Boundary terms in a cluster bound for the two-orbital Kanamori model on the zigzag ladder at n = 2

Spin-½ electrons move on an infinite one-dimensional lattice. Each site i also has a second orbital, labelled i′. The bonds are of two types:
  α (first neighbours): j–(j+1), with t = 1, t′ = 0.5
  β (second neighbours): j–(j+2), with t = −1, t′ = −0.5
Each site has four bonds.

  H = Σ_bonds [−t T_ij − t′ T_i′j′] + Σ_sites [U d_i + U₂ d_i′ + ε′ n_i′ + U′ n_i n_i′ − J_H(2 S_i·S_i′ + (1/2) n_i n_i′ − P_ii′)],

with T_ij = Σ_σ (c†_iσ c_jσ + h.c.), n_i = n_i↑ + n_i↓, d_i = n_i↑ n_i↓, S_i the spin at i and P_ij = c†_i↑ c†_i↓ c_j↓ c_j↑ + h.c. Here U = 2, U₂ = 2, ε′ = 1, U′ = 1.6 and J_H = 0.2. There are n = 2 electrons per site, and e is the ground-state energy per site.

Take 3 consecutive sites, numbered 1 to 3. Which equalities between the means of equivalent operators raise its lower bound on e most, starting from equal weights?

Bounds are rounded outwards (lower ones down, upper ones up). Gaps and percentages come from the printed numbers.

Averaging a ground state over the lattice's symmetries keeps its energy and gives equivalent terms equal means. So if a cluster operator h has the same total coefficient, for each type of term, as one cell of H − μ Σ (n_i + n_i′), then e − 2μ = ⟨h⟩, which is at least the lowest level λ of h over all sectors of particle number and Sᶻ. Each bound has its own best μ, and a cluster's means refer to a mixture of the lowest states of h with the right density. The cluster has the bonds α 12 23, β 13. Equal weights give
  h = −0.5(T_12 + T_23) − 0.25(T_1′2′ + T_2′3′) + T_13 + 0.5 T_1′3′ + (2/3)(d_1 + d_1′ + d_2 + d_2′ + d_3 + d_3′) + 0.5(n_1 n_1′ + n_2 n_2′ + n_3 n_3′) − (2/15)(S_1·S_1′ + S_2·S_2′ + S_3·S_3′) + (1/15)(P_11′ + P_22′ + P_33′) + (1/3)(n_1′ + n_2′ + n_3′) − μ[(1/3)(n_1 + n_1′ + n_2 + n_2′ + n_3 + n_3′)],
and e ≥ −0.7549 at μ ≈ 2.89. The largest sector has 400 states. Some of the means that should agree are (uncertified)
  d_1 0.312, d_2 0.704;
  d_1′ 0.177, d_2′ 0.003;
  n_1 n_1′ 1.086, n_2 n_2′ 0.006;
  P_11′ −0.009, P_22′ −0.080;
  n_1′ 0.998, n_2′ 0.008;
  n_1 1.155, n_2 1.684.

Upper bounds come from trial states. Uncorrelated sites, filled at random so as to minimize just the on-site terms, have energy about 1.9802. A Hartree–Fock state in a quadrupled cell (local spins up to 0.21 per orbital, a net spin of 0.10 per site, orbital occupations that differ by up to 0.17 on equivalent sites) gives e ≤ 0.7816. Matrix-product states of bond dimension 16, 40 and 100 give e ≤ 0.8698, 0.7518 and 0.7016. A gap is the distance from a lower bound to 0.7016, relative to the energy 1.9802 − 0.7016 = 1.2786 gained over the uncorrelated sites.

If operators F and G are equivalent in the lattice, a multiple of F − G may be added to h, and the best one forces ⟨F⟩ = ⟨G⟩. Below, operators are averaged over the permutations generated by (1 3). We write X_ij = Σ_σ (c†_iσ c_jσ + h.c.) n_i,−σ. For the five types of operator whose means disagree most, among simple ones on up to three orbitals, imposing just the most violated relation gives
  n_1 n_1′ n_2 − n_1 n_2 n_2′, with mean 1.692: e ≥ −0.5871;
  n_1′ n_2 − n_1 n_2′, with mean 1.673: e ≥ −0.5639;
  n_1 n_1′ − n_2 n_2′, with mean 1.080: e ≥ −0.6139;
  n_1′ T_12 − n_2′ T_12, with mean 1.048: e ≥ −0.5913;
  n_1′ − n_2′, with mean 0.990: e ≥ −0.5836.
Each step below makes such trials and keeps the best, reoptimizing all coefficients.
step | F | G | ⟨F⟩, ⟨G⟩ before | both after | lower bound | its rise as a share of the starting gap
1 | n_1′ n_2 | n_1 n_2′ | 1.682, 0.009 | 0.949 | −0.5639 | 13%
2 | n_2 | n_1 | 1.464, 1.267 | 1.332 | −0.5361 | 1.9%
3 | n_1 d_1′ | n_2 d_2′ | 0.037, 0.0003 | 0.024 | −0.5202 | 1.1%
4 | X_2′1′ | X_1′2′ | 0.025, −0.014 | 0.012 | −0.5147 | 0.4%
5 | n_1′ d_1 | n_2′ d_2 | 0.250, 0.234 | 0.247 | −0.5134 | 0.1%
6 | n_2 d_1′ | n_1 d_2′ | 0.036, 0.018 | 0.031 | −0.5094 | 0.3%
7 | n_1′ d_2′ | n_2′ d_1′ | 0.013, 0.001 | 0.007 | −0.5041 | 0.4%
8 | X_21 | X_12 | 0.899, 0.887 | 0.895 | −0.5037 | 0.03%
9 | P_11′ | P_22′ | −0.009, −0.018 | −0.011 | −0.5036 | 0.01%

Steps 1, 3, 4, 5, 6, 7 and 8 bring in operators that h did not contain. Rounded to three decimals, the final certificate, at μ = 2.635, adds to h
  −0.143(n_1′ n_2 − n_1 n_2′) + 0.471(n_2 − n_1) + 0.396(n_1 d_1′ − n_2 d_2′) + 0.279(X_2′1′ − X_1′2′) + 0.218(n_1′ d_1 − n_2′ d_2) + 0.606(n_2 d_1′ − n_1 d_2′) + 0.732(n_1′ d_2′ − n_2′ d_1′) + 0.068(X_21 − X_12) + 0.025(P_11′ − P_22′).
With 0, 1, 2, … electrons the lowest levels are about 0.00, −2.11, −3.92, −4.80, −5.35, −5.774, −5.774, −5.774, −5.61, −4.27, −2.71, −0.82, 1.46. The proved minimum gives e ≥ −5.7742 + 2.635 × 2 = −0.5042. A separate certificate, not shown, has less rounded coefficients, and its own minimum over all particle numbers gives −0.5036.

Optimizing the weights of H's terms imposes 7 relations and gives −0.5148. Whole families (on any orbitals, primed or not), with Y_ij = Σ_σ (c†_iσ c_jσ + h.c.)(n_i,−σ − n_j,−σ)², S_ij = ½ c†_i σ c_j + h.c. (σ being the Pauli matrices) and R_kij = c†_k↑ c†_k↓ (c_i↓ c_j↑ + c_j↓ c_i↑) + h.c., add to that:
family | more relations | lower bound | share of that gap closed
+ X_ij | 6 | −0.5086 | 0.5%
+ n_i d_j | 6 | −0.5119 | 0.2%
+ n_k n_i n_j | 2 | −0.5139 | 0.1%
+ the families on up to two orbitals together | 21 | −0.5034 | 0.9%
+ the families on up to three orbitals together | 59 | −0.5029 | 1.0%
The single families' largest mismatches at the optimized weights are X_2′1′ 0.028 against X_1′2′ −0.013; n_1′ d_2′ 0.010 against n_2′ d_1′ 0.0005; n_1 n_1′ n_2′ 0.427 against n_1′ n_2 n_2′ 0.421.
The families n_k T_ij, d_k T_ij, n_i n_j, d_i d_j, d_k S_i·S_j, n_k S_i·S_j, R_kij, S_i·S_j, P_ij, S_k·S_ij, T_ij and Y_ij, with 45 relations in all, gain next to nothing alone and have no row. The last row took 3 s from a warm start, and the nine chosen relations reach 99.7% of its gain over their starting point.

The gap 1.2045 of the best bound splits among the terms of H by the difference of their uncertified means:
term | coefficient per site | mean in the bound | in the best trial state | part of the gap
d_i′ | 2 | 0.0142 | 0.0317 | 0.035
n_i n_i′ | 1.5 | 0.8443 | 0.8241 | −0.030
T_ij on α bonds | −1 | 1.3111 | 1.0498 | 0.261
T_i′j′ on α bonds | −0.5 | 0.5497 | 0.4163 | 0.067
T_ij on β bonds | 1 | −1.3132 | −0.5273 | 0.786
T_i′j′ on β bonds | 0.5 | −0.8185 | −0.6098 | 0.104
Four smaller terms, not listed, make up −0.018.

Result: −0.5029 ≤ e ≤ 0.7016, a gap of 94%. The lower bound comes from adding the families on up to three orbitals together, by a separate certificate that is not shown. The best mean-field energy found, 0.7816, is too high by 0.0800 to 1.2845.